Building Bazley's bound for ¹Σ⁺, ³Σ⁺ and ³Π in two electrons on charges 1/2, 1, 1/2 and 1/2 (line, R = 3 bohr)

Two electrons move in the continuum around fixed point charges: X(1), X(2), X(3) and X(4) lie on a line in that order, with spacing R, where R = 3. In atomic units Ĥ = h₁ + h₂ + 1/r₁₂, with h = −∇²/2 − (1/2)/r_X(1) − 1/r_X(2) − (1/2)/r_X(3) − (1/2)/r_X(4). Energies omit the Coulomb energy among the centres, (1/4)/3 + 2·(1/2)/3 + (1/4)/6 + (1/2)/6 + (1/4)/9 ≈ 0.569. The point group is C∞v, of whose rotations about the z axis only multiples of 45° are used to sort the states. In each of the sectors ¹Σ⁺ (totally symmetric), ³Σ⁺ and ³Π (transforming like x), the levels are E₀ ≤ E₁ ≤ …, with each multiplet counted once. Which configurations carry the lower bound on E₀?

Bounds are rounded outwards (lower ones down, upper ones up). Gaps and percentages come from the printed numbers.

The states of h below −0.155 are counted by the eigenvalues above 1 of its Birman–Schwinger kernel. Expanding that in 1540 Sturmians, with a bound on the rest, shows that eigenvalue number 28 is at most 0.978, so there are only 27: 9×σ + 5×π + 3×δ + φ. Gaussian orbitals |i⟩ approximate those, and 2×π + 4×σ more, marked °, allow for correlation. Bounds on their residuals prove h ≥ Σ eᵢ|i⟩⟨i| − 0.155(1 − P), where P projects on all 35. These are the main ones used below, with their radius about the centre of charge, their mean inverse distance from each kind of centre (which shows where they sit) and their e:

orbital | √⟨r²⟩ | ⟨1/r_X(1)⟩ | ⟨1/r_X(2)⟩ | ⟨1/r_X(3)⟩ | ⟨1/r_X(4)⟩ | e
1σ | 2.05 | 0.33 | 0.99 | 0.36 | 0.17 | −0.9214
2σ | 3.38 | 0.24 | 0.34 | 0.58 | 0.35 | −0.6174
3σ | 4.65 | 0.51 | 0.36 | 0.24 | 0.24 | −0.4905
1π | 3.85 | 0.23 | 0.34 | 0.28 | 0.17 | −0.4357
4σ | 5.1 | 0.18 | 0.31 | 0.31 | 0.42 | −0.3831
5σ | 5.5 | 0.22 | 0.22 | 0.29 | 0.18 | −0.3270
2π | 5.4 | 0.20 | 0.22 | 0.24 | 0.21 | −0.3124
3π | 7.6 | 0.16 | 0.19 | 0.17 | 0.13 | −0.2409
7σ | 7.9 | 0.17 | 0.17 | 0.17 | 0.19 | −0.2304
4π | 7.6 | 0.16 | 0.16 | 0.16 | 0.16 | −0.2056
5π | 10 | 0.12 | 0.13 | 0.14 | 0.13 | −0.1797
6π° | 5.8 | 0.20 | 0.40 | 0.30 | 0.16 | −0.1354
10σ° | 5.9 | 0.33 | 0.55 | 0.31 | 0.16 | −0.1214

Without repulsion a configuration has its bare energy, the sum of its e. A state with an electron outside P is only known to lie above −0.9214 − 0.155 = −1.0764, a ceiling on every bound from these orbitals. Bazley's projection restores part of the repulsion: by Cauchy–Schwarz, 1/r₁₂ is at least the operator that is (Q r₁₂ Q)⁻¹ on a set Q of configurations and 0 elsewhere, so that replacement lowers every level. A bound is set either by an eigenvalue of the matrix inside Q or by something left outside. Q starts from the lowest configuration. Each later step adds the lowest one outside if that holds the bound down, and otherwise the one that gains most at that step. The first few give a certificate: with their bare energies D on a diagonal and a rounded matrix M ≥ Q r₁₂ Q, completing squares in D + M⁻¹ − x leaves as many negative ones as there are eigenvalues below x. That is done with the exact M⁻¹ and shown rounded, without terms under 0.0005, and rounding M and x can leave it a little below the table's row for the same configurations. The conclusions use each table's last row, and not these short certificates.

¹Σ⁺ has 13·14/2 (σ⊗σ) + 7·8/2 (π⊗π) + 3·4/2 (δ⊗δ) + 1·2/2 (φ⊗φ) = 126 configurations. From above, 256 correlated Gaussians give −1.3670, which leaves 0.4758 to recover from bare (1σ)².

added to Q | its bare energy | bound set by | E₀ ≥ | recovered
(1σ)² | −0.9214 − 0.9214 = −1.8428 | 1σ 2σ | −1.5388 | 63.9%
1σ 2σ | −0.9214 − 0.6174 = −1.5388 | 1σ 3σ | −1.4119 | 90.6%
1σ 3σ | −0.9214 − 0.4905 = −1.4119 | Q's matrix | −1.3974 | 93.6%
(1π)² | −0.4357 − 0.4357 = −0.8714 | Q's matrix | −1.3953 | 94.1%
(2σ)² | −0.6174 − 0.6174 = −1.2348 | Q's matrix | −1.3934 | 94.5%
1π 6π° | −0.4357 − 0.1354 = −0.5711 | Q's matrix | −1.3922 | 94.7%
1π 3π | −0.4357 − 0.2409 = −0.6766 | Q's matrix | −1.3908 | 95.0%
all 126 |  | Q's matrix | −1.3788 | 97.5%

For the first four, with x = −1.397:

rows of M | rows of M⁻¹, to four decimals | diagonal of D + M⁻¹ − x
2.21  −0.34  0.58  −0.27 | 0.4760  0.0323  −0.0599  0.0229 | 0.0302
−0.34  3.71  −0.65  0.14 | 0.0323  0.2795  0.0387  −0.0046 | 0.1377
0.58  −0.65  4.18  −0.21 | −0.0599  0.0387  0.2539  0.0065 | 0.2390
−0.27  0.14  −0.21  4.86 | 0.0229  −0.0046  0.0065  0.2074 | 0.7330

The quadratic form is about 0.733(v₄ + 0.031v₁ − 0.006v₂ + 0.009v₃)² + 0.239(v₃ − 0.251v₁ + 0.162v₂)² + 0.131(v₂ + 0.321v₁)² + 0.0008v₁². Outside Q nothing is below 1σ 4σ at −1.3045, so E₀ ≥ −1.397, against the table's −1.3953.

³Σ⁺ has 13·12/2 (σ⊗σ) + 7·6/2 (π⊗π) + 3·2/2 (δ⊗δ) = 102 configurations. From above, 256 correlated Gaussians give −1.2954, which leaves 0.2434 to recover from bare 1σ 2σ.

added to Q | its bare energy | bound set by | E₀ ≥ | recovered
1σ 2σ | −0.9214 − 0.6174 = −1.5388 | 1σ 3σ | −1.4119 | 52.1%
1σ 3σ | −0.9214 − 0.4905 = −1.4119 | Q's matrix | −1.3059 | 95.7%
2σ 3σ | −0.6174 − 0.4905 = −1.1079 | 1σ 4σ | −1.3045 | 96.3%
1σ 4σ | −0.9214 − 0.3831 = −1.3045 | Q's matrix | −1.3025 | 97.1%
2σ 10σ° | −0.6174 − 0.1214 = −0.7388 | Q's matrix | −1.3019 | 97.3%
1σ 5σ | −0.9214 − 0.3270 = −1.2484 | Q's matrix | −1.3015 | 97.5%
2σ 7σ | −0.6174 − 0.2304 = −0.8478 | Q's matrix | −1.3011 | 97.7%
all 102 |  | Q's matrix | −1.2983 | 98.8%

For the first three, with x = −1.304:

rows of M | rows of M⁻¹, to four decimals | diagonal of D + M⁻¹ − x
4.27  −0.45  −0.89 | 0.2440  0.0262  0.0340 | 0.0092
−0.45  4.42  −0.17 | 0.0262  0.2293  0.0095 | 0.1214
−0.89  −0.17  6.52 | 0.0340  0.0095  0.1583 | 0.3544

The quadratic form is about 0.354(v₃ + 0.096v₁ + 0.027v₂)² + 0.121(v₂ + 0.208v₁)² + 0.0007v₁². Outside Q nothing is below 1σ 4σ at −1.3045, so E₀ ≥ −1.3045.

³Π has 13·7 (σ⊗π) + 7·3 (π⊗δ) + 3·1 (δ⊗φ) = 115 configurations. From above, 256 correlated Gaussians give −1.1105, which leaves 0.2466 to recover from bare 1σ 1π.

added to Q | its bare energy | bound set by | E₀ ≥ | recovered
1σ 1π | −0.9214 − 0.4357 = −1.3571 | 1σ 2π | −1.2338 | 50.0%
1σ 2π | −0.9214 − 0.3124 = −1.2338 | 1σ 3π | −1.1623 | 79.0%
1σ 3π | −0.9214 − 0.2409 = −1.1623 | 1σ 4π | −1.1270 | 93.3%
1σ 4π | −0.9214 − 0.2056 = −1.1270 | Q's matrix | −1.1192 | 96.5%
3σ 1π | −0.4905 − 0.4357 = −0.9262 | Q's matrix | −1.1183 | 96.8%
2σ 2π | −0.6174 − 0.3124 = −0.9298 | Q's matrix | −1.1177 | 97.1%
1π 5σ | −0.4357 − 0.3270 = −0.7627 | Q's matrix | −1.1171 | 97.3%
all 115 |  | Q's matrix | −1.1130 | 99.0%

For the first five, with x = −1.12:

rows of M | rows of M⁻¹, to four decimals | diagonal of D + M⁻¹ − x
4.10  −0.40  −0.99  −0.17  −0.42 | 0.2558  0.0160  0.0338  0.0058  0.0190 | 0.0187
−0.40  5.56  0.43  −0.54  0.10 | 0.0160  0.1831  −0.0092  0.0139  −0.0019 | 0.0693
−0.99  0.43  7.23  0.28  0.02 | 0.0338  −0.0092  0.1437  −0.0052  0.0021 | 0.1014
−0.17  −0.54  0.28  7.50  −0.06 | 0.0058  0.0139  −0.0052  0.1347  0.0017 | 0.1277
−0.42  0.10  0.02  −0.06  5.56 | 0.0190  −0.0019  0.0021  0.0017  0.1813 | 0.3751

The quadratic form is about 0.375(v₅ + 0.051v₁ − 0.005v₂ + 0.006v₃ + 0.004v₄)² + 0.128(v₄ + 0.045v₁ + 0.109v₂ − 0.041v₃)² + 0.101(v₃ + 0.335v₁ − 0.085v₂)² + 0.0670(v₂ + 0.274v₁)² + 0.0011v₁². Outside Q nothing is below 1σ 5π at −1.1011, so E₀ ≥ −1.12, against the table's −1.1183.

Taking out of the full Q every configuration with an orbital of one symmetry lowers the bounds by:

orbitals | ¹Σ⁺ | ³Σ⁺ | ³Π
σ | 0.4640 (to bare (1σ)²) | 0.2405 (to bare 1σ 2σ) | 0.2441 (to bare 1σ 1π)
π | 0.0070 | 0.0011 | 0.2441 (to bare 1σ 1π)
δ | under 0.0001 | under 0.0001 | 0.0012
φ | under 0.0001 | unused | 0.0001

The full bounds took 35 s. In the vector that attains each (uncertified), the slack comes from the projected repulsion and from replacing h by e. Those two parts reach from the unrounded bound up to that vector's own true energy, and so need not add up to the gap to the Gaussians' upper bound. That gap is also given relative to the ionization energy (the ion's ground energy, from a separate trial function, less this level's upper bound: −0.921 + 1.367 = 0.446 for ¹Σ⁺, −0.921 + 1.295 = 0.374 for ³Σ⁺, −0.921 + 1.110 = 0.189 for ³Π).

sector | leading weights | true − projected repulsion | ⟨h₁ + h₂⟩ − bare | gap
¹Σ⁺ | (1σ)² 0.746, 1σ 2σ 0.116, 1σ 3σ 0.102 | 0.3747 − 0.3603 = 0.0144 | 0.0024 | 0.0118 (2.6%)
³Σ⁺ | 1σ 2σ 0.887, 1σ 4σ 0.048, 1σ 3σ 0.042 | 0.2171 − 0.2152 = 0.0019 | 0.0015 | 0.0029 (0.78%)
³Π | 1σ 1π 0.782, 1σ 3π 0.130, 1σ 2π 0.074 | 0.2059 − 0.2040 = 0.0019 | 0.0014 | 0.0025 (1.3%)